Exact dimer ground states of a spin-(1, 1, ½) chain with one dimer and a lone spin per cell

Each cell n ∈ ℤ has spins aₙ, bₙ and cₙ of lengths 1, 1 and ½ (ħ = 1), in that order. With Tₙ = aₙ + bₙ,

H = D + λV, D = Σₙ 0.5 Tₙ², V = Σₙ [cₙ·Tₙ₊₁ + cₙ·Tₙ − aₙ₊₁·Tₙ].

Singlets on these dimers have energy 0. Bracket the range −λ₋ ≤ λ ≤ λ₊ in which no state is lower.

Bounds are rounded outwards (lower ones down, upper ones up), but values after ≈ are rounded to the nearest. Percentages come from the printed bounds.

If C is a spin, or a sum of spins, outside a dimer of total spin T, and has length at most ℓ, then −r T²/2 ≤ C·T ≤ ℓ T²/2, with r = 1 for ℓ = ½ and ℓ + 1 otherwise, the triplet being the worst case. H ≥ 0 as long as each dimer's term in D pays for its terms in λV.

For λ > 0, the terms of V, grouped by dimer, obey (cₙ₋₁ + cₙ)·Tₙ − aₙ₊₁·Tₙ ≥ −(2 + 1) Tₙ²/2, so λ₊ ≥ 1/3. H is also the sum of the translates of

0.5 T₂² + λ[c₁·T₂ + c₂·T₂ − a₃·T₂],

which on c₁…a₃ first turns negative at |λ| = 0.37796 for total spin 1, 0.5774 for 2 and 1.0607 for 3 (and no sooner for any other), so λ₊ ≥ 0.377.

Any state with ⟨λV⟩ < 0 wins once |λ| > ⟨D⟩/|⟨V⟩|. Trial states that gained little or nothing are left out. As a product state that repeats every two cells, couple b₁ + c₁ (spin 3/2) with a₁ to total spin ½, pointing up, so that ⟨a₁·b₁⟩ = −5/3, ⟨a₁·c₁⟩ = −5/6, ⟨bᶻ₁⟩ = 5/9, ⟨cᶻ₁⟩ = 5/18 and ⟨aᶻ₁⟩ = −1/3; likewise b₂ + c₂ with a₂, pointing down. Per cell this has ⟨D⟩ = 1/3 and ⟨V⟩ = −38/81, so λ₊ ≤ 27/38 ≈ 0.7105. The best state of a finite run, with singlets and unpolarized lone spins elsewhere, gives λ₊ ≤ 1/2 on c₁…c₂ (total spin 0), 0.4221 on c₁…b₃ (0), 0.4184 on c₁…c₃ (½) and 0.4132 on c₁…b₄ (½). Matrix-product states of bond dimension χ give λ₊ ≤ 0.4699/1.1474 ≤ 0.4096 (χ = 16). Sharing each term among its copies in a cluster, equally or optimally, gives these lower bounds on λ₊:

best cluster tried of each length | equal shares | optimized | short of 0.4096 by | time
c₁…a₃ | 0.3779 | 0.3779 | 7.7% | 0.03 s
b₁…a₃ | 0.3779 | 0.3779 | 7.7% | 0.03 s
a₁…a₃ | 0.2809 | 0.395 | 3.6% | 0.1 s
c₁…a₄ | 0.3779 | 0.397 | 3.1% | 0.4 s
c₁…b₄ | 0.314 | 0.397 | 3.1% | 4 s

So 0.397 ≤ λ₊ ≤ 0.4096. The lower bound comes from the row c₁…a₄, and the upper from the state with χ = 16, by separate certificates that are not printed.

For λ < 0, the terms of −V, grouped by dimer, obey aₙ₊₁·Tₙ − (cₙ₋₁ + cₙ)·Tₙ ≥ −(2 + 1) Tₙ²/2, so λ₋ ≥ 1/3. H is also the sum of the translates of

0.39 T₁² + 0.11 T₂² + λ[c₁·T₂ + c₁·T₁ − a₂·T₁],

which on a₁…b₂ first turns negative at |λ| = 1.0000 for total spin ½, 0.4302 for 3/2, 0.6486 for 5/2 and 1.1361 for 7/2 (and no sooner for any other), so λ₋ ≥ 0.43.

As a product state that repeats every two cells, couple a₁ + b₂ (spin 2) with a₂ to total spin 1, pointing up, so that, for example, ⟨a₁·a₂⟩ = −3/2, ⟨aᶻ₁⟩ = 3/4 and ⟨aᶻ₂⟩ = −1/2; point b₁, c₁, c₂ up. Per cell this has ⟨D⟩ = 13/8 and ⟨V⟩ = 61/32, so λ₋ ≤ 52/61 ≈ 0.8525. Finite runs give λ₋ ≤ 0.7420 on a₁…b₂ (total spin 3/2), 0.5932 on c₁…b₃ (2), 0.5672 on c₁…c₃ (5/2) and 0.5329 on c₁…b₄ (5/2). Matrix-product states give λ₋ ≤ 0.5374/1.0208 ≤ 0.5265 (χ = 8) and 0.44509/0.85303 ≤ 0.5218 (χ = 16). Clusters give these lower bounds on λ₋:

best cluster tried of each length | equal shares | optimized | short of 0.5218 by | time
a₁…b₂ | 0.3709 | 0.430 | 18% | 0.03 s
a₁…c₂ | 0.393 | 0.430 | 18% | 0.06 s
a₁…a₃ | 0.321 | 0.457 | 12% | 0.1 s
a₁…b₃ | 0.395 | 0.479 | 8.2% | 0.7 s
c₁…b₄ | 0.380 | 0.479 | 8.2% | 4 s

So 0.479 ≤ λ₋ ≤ 0.5218. The lower bound comes from the row a₁…b₃, and the upper from the state with χ = 16, by separate certificates that are not printed.